Bounds from concavity in the t–J model on a chain with four-rings, 8-rings and five sites per cell at n = 9/10

Spin-½ electrons move on an infinite one-dimensional lattice with sites A, B, C, D and E in each cell, and the operators c are projected so that no site is doubly occupied. Each cell's bonds, with the far end's cell offset in brackets, are of four types:
  α: B–C, D–E
  β: B–E, C–D
  γ: A–C(1), E–A(1)
  δ: B–D(1)
Coordination numbers are 2 for A, and 3 for B, C, D and E.

  H = Σ_bonds [−t T_ij + J(S_i·S_j − (1/4) n_i n_j)],

with T_ij = Σ_σ (c†_iσ c_jσ + h.c.), n_i = n_i↑ + n_i↓ and S_i the spin at i. Here t = 1 and J = 0.2. There are n = 9/10 electrons per site, or 9/2 per cell, and e is the ground-state energy per site. What do energy bounds at other values of J prove about w = ⟨∂H/∂J⟩ per site, in any ground state at J = 0.2?

Bounds on e and w are rounded outwards (lower ones down, upper ones up), and a tiny safety margin can shift even round values. Gaps come from the printed numbers.

Here w = 0.4⟨S_i·S_j on α bonds⟩ − 0.1⟨n_i n_j on α bonds⟩ + 0.4⟨S_i·S_j on β bonds⟩ − 0.1⟨n_i n_j on β bonds⟩ + 0.4⟨S_i·S_j on γ bonds⟩ − 0.1⟨n_i n_j on γ bonds⟩ + 0.2⟨S_i·S_j on δ bonds⟩ − 0.05⟨n_i n_j on δ bonds⟩, averaged over equivalent terms. The ground state at J = 0.2 is a trial state at any other J, so e(J) ≤ e(0.2) + (J − 0.2)w. A lower bound at a larger J therefore limits w from below, and one at a smaller J from above.

Lower bounds come from Anderson's argument. In a symmetry-averaged state equivalent terms have equal means, so one cell of H − μ Σ n_i has the same mean as any cluster operator h with the same total coefficient for each type of term. That mean is at least the lowest level of h over all particle numbers. The equivalent sites are B ~ D and C ~ E. The coefficients are optimized on the sites A0 B0 B1 C1 D1, and then on E0 A1 B1 B2 C2 D2 E2 A3 D3 C4, in 4 s a point. Sites are named by position, so B1 is site B of cell 1. Upper bounds are from matrix-product states of bond dimension up to 56. The gap between the two is given relative to the energy that the upper bound gains over uncorrelated sites, filled at random.

At J = 0.2, with sites numbered from 1 as listed, the coefficients on five sites, at μ = 2.37, round to
  h = −2 T_34 − 2 T_45 − 2 T_14 − T_25 + 0.4 S_3·S_4 + 0.4 S_4·S_5 + 0.4 S_1·S_4 + 0.2 S_2·S_5 − 0.1 n_3 n_4 − 0.1 n_4 n_5 − 0.1 n_1 n_4 − 0.05 n_2 n_5 − 2.37 n_1 − 0.78 n_2 − 1.57 n_3 − 2.39 n_5 − 4.74 n_4.
With 0, 1, 2, … electrons the lowest levels are about 0.00, −7.16, −10.30, −12.17, −12.811, −12.809. The proved minimum gives e ≥ [−12.8112 + 2.37 × 4.5]/5 ≥ −0.4293. A separate certificate, not shown, has less rounded coefficients, and its own minimum over all particle numbers gives −0.4291.

At J = 0.4, the coefficients on five sites, at μ = 1.92, round to
  h = −2 T_34 − 2 T_45 − 2 T_14 − T_25 + 0.8 S_3·S_4 + 0.8 S_4·S_5 + 0.8 S_1·S_4 + 0.4 S_2·S_5 − 0.2 n_3 n_4 − 0.2 n_4 n_5 − 0.2 n_1 n_4 − 0.1 n_2 n_5 − 1.92 n_1 − 0.58 n_2 − 1.37 n_3 − 1.89 n_5 − 3.84 n_4.
The levels are about 0.00, −6.43, −9.40, −11.00, −11.521, −11.518. The proved minimum gives e ≥ [−11.5215 + 1.92 × 4.5]/5 = −0.5763. A separate certificate with less rounded coefficients gives −0.5759.

The table's other lower bounds, including all those on 10 sites, come from separate certificates that are not shown. Unless stated otherwise, what follows uses the better lower bound in each row.
J | lower bound, 5 sites | lower bound, 10 sites | upper bound | uncorrelated sites | gap
0 | −0.2857 | −0.2856 | – | – | –
0.05 | −0.3212 | −0.3097 | – | – | –
0.1 | −0.3569 | −0.3373 | −0.3115 | −0.0284 | 9.1%
0.15 | −0.3929 | −0.3673 | – | – | –
0.2 | −0.4291 | −0.3990 | −0.3709 | −0.0567 | 8.9%
0.3 | −0.5021 | −0.4653 | – | – | –
0.4 | −0.5759 | −0.5338 | −0.4994 | −0.1134 | 8.9%
0.6 | −0.7255 | −0.6738 | – | – | –
0.8 | −0.8774 | −0.8162 | – | – | –

The chords from J = 0.2 are:
  to 0: w ≤ (−0.3709 + 0.2856)/0.2 ≤ −0.426
  to 0.05: w ≤ (−0.3709 + 0.3097)/0.15 ≤ −0.408
  to 0.1: w ≤ (−0.3709 + 0.3373)/0.1 ≤ −0.336
  to 0.15: w ≤ (−0.3709 + 0.3673)/0.05 ≤ −0.072
  to 0.3: w ≥ (−0.4653 + 0.3709)/0.1 ≥ −0.944
  to 0.4: w ≥ (−0.5338 + 0.3709)/0.2 ≥ −0.815
  to 0.6: w ≥ (−0.6738 + 0.3709)/0.4 ≥ −0.758
  to 0.8: w ≥ (−0.8162 + 0.3709)/0.6 ≥ −0.743
So −0.743 ≤ w ≤ −0.426, from J = 0.8 and 0. The trial state has −0.607 (uncertified). With five sites the range is −0.845 to −0.426. The short chord to 0.3 is not the best, and over so small a step the gap 0.0281 amounts to 0.28 in w.

At J = 0.1 the best chords go to 0.8 and 0: w ≥ (−0.8162 + 0.3115)/0.7 ≥ −0.721 and w ≤ (−0.3115 + 0.2856)/0.1 ≤ −0.259, against −0.578 in the trial state.
At J = 0.4 the best chords go to 0.8 and 0.05: w ≥ (−0.8162 + 0.4994)/0.4 ≥ −0.792 and w ≤ (−0.4994 + 0.3097)/0.35 ≤ −0.542, against −0.661 in the trial state.
These two ranges overlap, so they do not prove that w changes at all. Concavity also fills in the table: e(0.25) is at least the average of −0.3990 and −0.4653, so at least −0.4322, and at most −0.3709 + 0.05 × (−0.426) ≤ −0.3922.